C₇⁴¹⁺ as a centred octahedron: a two-sided bound from Temple's inequality, with the next level bounded by Sturmians

An electron moves around these fixed nuclei, with positions (x, y, z) in bohr:
  1: charge 6 at (0, 0, 0)
  2: charge 6 at (0.24, 0, 0)
  3: charge 6 at (0, 0.24, 0)
  4: charge 6 at (−0.24, 0, 0)
  5: charge 6 at (0, −0.24, 0)
  6: charge 6 at (0, 0, 0.24)
  7: charge 6 at (0, 0, −0.24)
E is the ground-state energy. In atomic units, without the constant repulsion between the nuclei, H = −∇²/2 + V, where V is the sum over the nuclei of −(charge)/(distance from the nucleus). Write Δ for ∇².
A variational calculation with many Gaussians gives E ≈ −160.92 (computed). It guides the search, but the proof does not rely on it. The task is to bound E from both sides, without a basis set. Proved bounds are rounded outwards at each step, and the window comes from the printed bounds.

Let E₁ be the next level among states that are even in x, y and z, as the lowest one is. On these states (H − E)(H − E₁) ≥ 0, as no level lies between. For a trial state with mean ⟨H⟩ < E₁ and variance σ² = ⟨H²⟩ − ⟨H⟩², that gives
  ⟨H⟩ − σ²/(E₁ − ⟨H⟩) ≤ E ≤ ⟨H⟩ (Temple's inequality).
E₁ may be replaced by a proved lower bound that is still above ⟨H⟩, but not by a variational estimate, which is too high. So first bound E₁ from below.

Let T = (k² − ∇²)/2. By the Birman–Schwinger principle, H has as many levels below −k²/2 as −kT⁻¹V has eigenvalues above k. For one nucleus of charge Z, that operator's eigenvalues are Z/n, and its eigenfunctions are the Sturmians of shell n, which are hydrogen-like orbitals that all have the exponent k. Keep the shells n ≤ N on each nucleus, and raise its other eigenvalues to Z/(N + 1). In the inner product ⟨f|T|g⟩, that gives
  −kT⁻¹V ≤ C + F,
where the number C is the sum of Z/(N + 1) over the nuclei, and F is the sum of Z(1/n − 1/(N + 1)) times the projection on each shell that is kept. F has finite rank, so its eigenvalues are those of a small matrix of the Sturmians' overlaps. These are polynomials times exponentials, such as (1 + kR) exp(−kR) for two 1s Sturmians a distance R apart. If C plus F's second largest eigenvalue on these states is at most k, then E₁ ≥ −k²/2. Each step tries one more shell on each group of nuclei, up to N = 3, and keeps the best if it gains enough. Here are the smallest such k, rounded up, as shells are added, where N is listed for the groups of nuclei {1} and {2, 3, 4, 5, 6, 7}:
  N | size of the matrix | C | k | F's two largest eigenvalues | −k²/2, rounded down
  1, 1 | 4 | 21.000 | 24 | 3.173, 2.984 | −288
  2, 1 | 5 | 20.000 | 23.1 | 4.049, 3.049 | −267
  1, 2 | 10 | 15.000 | 19 | 4.604, 3.924 | −181 (kept)
  2, 2 | 11 | 14.000 | 17.9 | 5.540, 3.899 | −161
  1, 3 | 22 | 12.000 | 16.5 | 7.285, 4.446 | −137 (kept)
  2, 3 | 23 | 11.000 | 15.5 | 8.826, 4.435 | −121 (kept)
  3, 3 | 26 | 10.500 | 15.2 | 9.534, 4.680 | −116 (kept)
At k = 15.2, the condition was verified in interval arithmetic, which proves E₁ ≥ −116.

Terms that are alike share a coefficient, and are written as sums:
  Σ is over all the nuclei
  Σ_B is over nuclei 2, 3, 4, 5, 6 and 7
  Σ_K is over the pairs (1, 2), (1, 3), (1, 4), (1, 5), (1, 6) and (1, 7), 0.24 apart
  Σ_L is over the pairs (2, 3), (2, 5), (2, 6), (2, 7), (3, 4), (3, 6), (3, 7), (4, 5), (4, 6), (4, 7), (5, 6) and (5, 7), 0.34 apart
  Σ_T is over the triples (1, 2, 3), (1, 2, 5), (1, 2, 6), (1, 2, 7), (1, 3, 4), (1, 3, 6), (1, 3, 7), (1, 4, 5), (1, 4, 6), (1, 4, 7), (1, 5, 6) and (1, 5, 7)
Inside a sum, a, b and d are the electron's distances from the first, second and third nucleus. So |∇a| = 1 and Δa = 2/a, and c = ∇a·∇b is the cosine of the angle between the directions to the two nuclei. Also r² = x² + y² + z².

Now take ψ = P, with P a combination of Slater-like functions, so that Hψ = VP − ΔP/2. The variance is the mean square of Hψ/ψ − ⟨H⟩, the deviation of the local energy. The tables of regions show where that is large, but do not steer the search. Each round scans a fixed list of functions, with exponents and constants sized from the variational calculation, skipping any that are nearly combinations of those in use. Of the candidates that do not raise ⟨H⟩ too far, it keeps the one that gives the least σ². The others shown are sampled afterwards, favouring a low σ² or ⟨H⟩ but leaving out near-ties with the one kept. These rounds are only computed, and the last state is then treated rigorously.

Using the computed E, draw an exponent at random near 0.9√(−2E), and round it. Start with equal orbitals on all the nuclei, P = Σ(exp(−17a)).
Then ⟨H⟩ ≈ −118.87 and σ² ≈ 25000. Temple's correction is about 25000/2.9 ≈ 8600.

Round 1. The variance comes from these regions:
  region | probability | share of σ² | mean deviation there
  within 0.1 of nucleus 1 | 11% | 11% | −11
  within 0.1 of nucleus 2, 3, 4, 5, 6 or 7 | 46% | 78% | 80
  elsewhere | 43% | 11% | −80
Some of the candidates have these Laplacians:
  f = Σ_K((a + b) exp(−8.5a − 8.5b)), Δf = Σ_K((2/a − 17(a + b)/a + 2/b − 17(a + b)/b − 34(1 + c) + 144.5(1 + c)(a + b)) exp(−8.5a − 8.5b)).
  f = Σ_K((a² − b²) exp(−60a)), Δf = Σ_K((−360a + 120b²/a + 3600a² − 3600b² + 240bc) exp(−60a)).
  f = Σ_B(exp(−30a)), Δf = Σ_B((900 − 60/a) exp(−30a)).
  f = Σ_K(exp(−17a − 8.5b)), Δf = Σ_K((−34/a − 17/b + 361.25 + 289c) exp(−17a − 8.5b)).
With the coefficients that minimize σ² for each of the 75 candidates, the results include:
  function | its coefficient | ⟨H⟩ | σ²
  Σ_K((a + b) exp(−8.5a − 8.5b)) | 57 | −160.77 | 29.1
  Σ_T((a + b + d) exp(−5.7a − 5.7b − 5.7d)) | 22 | −160.44 | 73.9
  Σ_K((a² − b²) exp(−60a)) | 0.76 | −119.46 | 23500
  Σ_B(exp(−30a)) | −0.54 | −139.00 | 7630
  Σ_K(exp(−17a − 8.5b)) | 1.4 | −128.32 | 24100
Keep Σ_K((a + b) exp(−8.5a − 8.5b)). Rounded, P = Σ(exp(−17a)) + 60 Σ_K((a + b) exp(−8.5a − 8.5b)).
Then ⟨H⟩ ≈ −160.78 and σ² ≈ 30. Temple's correction is about 30/45 ≈ 0.67.

Round 2. The variance comes from these regions:
  region | probability | share of σ² | mean deviation there
  within 0.1 of nucleus 1 | 19% | 31% | −3
  within 0.1 of nucleus 2, 3, 4, 5, 6 or 7 | 15% | 41% | −2
  elsewhere | 66% | 28% | 1.3
Some of the candidates have these Laplacians:
  f = Σ_K(b exp(−17a)), Δf = Σ_K((2/b − 34b/a + 289b − 34c) exp(−17a)).
  f = Σ_K(exp(−8.5a − 8.5b)/(a + b)), Δf = Σ_K((−17/(a(a + b)) − 17/(b(a + b)) + 144.5(1 + c)/(a + b) − 2/(a(a + b)²) − 2/(b(a + b)²) + 34(1 + c)/(a + b)² + 4(1 + c)/(a + b)³) exp(−8.5a − 8.5b)).
  f = Σ_K(exp(−30a − 30b)), Δf = Σ_K((−60/a − 60/b + 1800(1 + c)) exp(−30a − 30b)).
  f = Σ_L((a − b) exp(−17a) + (b − a) exp(−17b)), Δf = Σ_L((2/a − 2/b − 68 + 34b/a + 289a − 289b + 34c) exp(−17a) + (−2/a + 2/b − 68 + 34a/b − 289a + 289b + 34c) exp(−17b)).
  f = Σ_B(a exp(−17a)), Δf = Σ_B((2/a − 68 + 289a) exp(−17a)).
With the coefficients that minimize σ² for each of the 74 candidates, the results include:
  function | its coefficient | ⟨H⟩ | σ²
  Σ_K(b exp(−17a)) | 0.53 | −160.809 | 21.0
  Σ_K(exp(−8.5a − 8.5b)/(a + b)) | 0.84 | −160.890 | 5.88
  Σ_T(exp(−5.7a − 5.7b − 5.7d)) | 8.9 | −160.913 | 4.26
  Σ_K(exp(−30a − 30b)) | 160 | −160.823 | 13.8
  Σ_L((a − b) exp(−17a) + (b − a) exp(−17b)) | 0.31 | −160.802 | 17.0
  Σ_B(a exp(−17a)) | no gain (meaning under about 1%)
Keep Σ_T(exp(−5.7a − 5.7b − 5.7d)). Rounded, P = Σ(exp(−17a)) + 43 Σ_K((a + b) exp(−8.5a − 8.5b)) + 9 Σ_T(exp(−5.7a − 5.7b − 5.7d)).
Then ⟨H⟩ ≈ −160.913 and σ² ≈ 4.3. Temple's correction is about 4.3/45 ≈ 0.096.
One more round finds a smaller σ², but it is below the search's preset floor on σ², so that state is not kept, and the search stops.

For the last state kept, integration with interval arithmetic on boxes, with separate bounds at the nuclei and far away, gives −160.9206 ≤ ⟨H⟩ ≤ −160.9048 and σ² ≤ 4.30. Temple's correction is at most 4.30/44.9 ≤ 0.0958, which proves −161.0164 ≤ E ≤ −160.9048, a window of 0.11.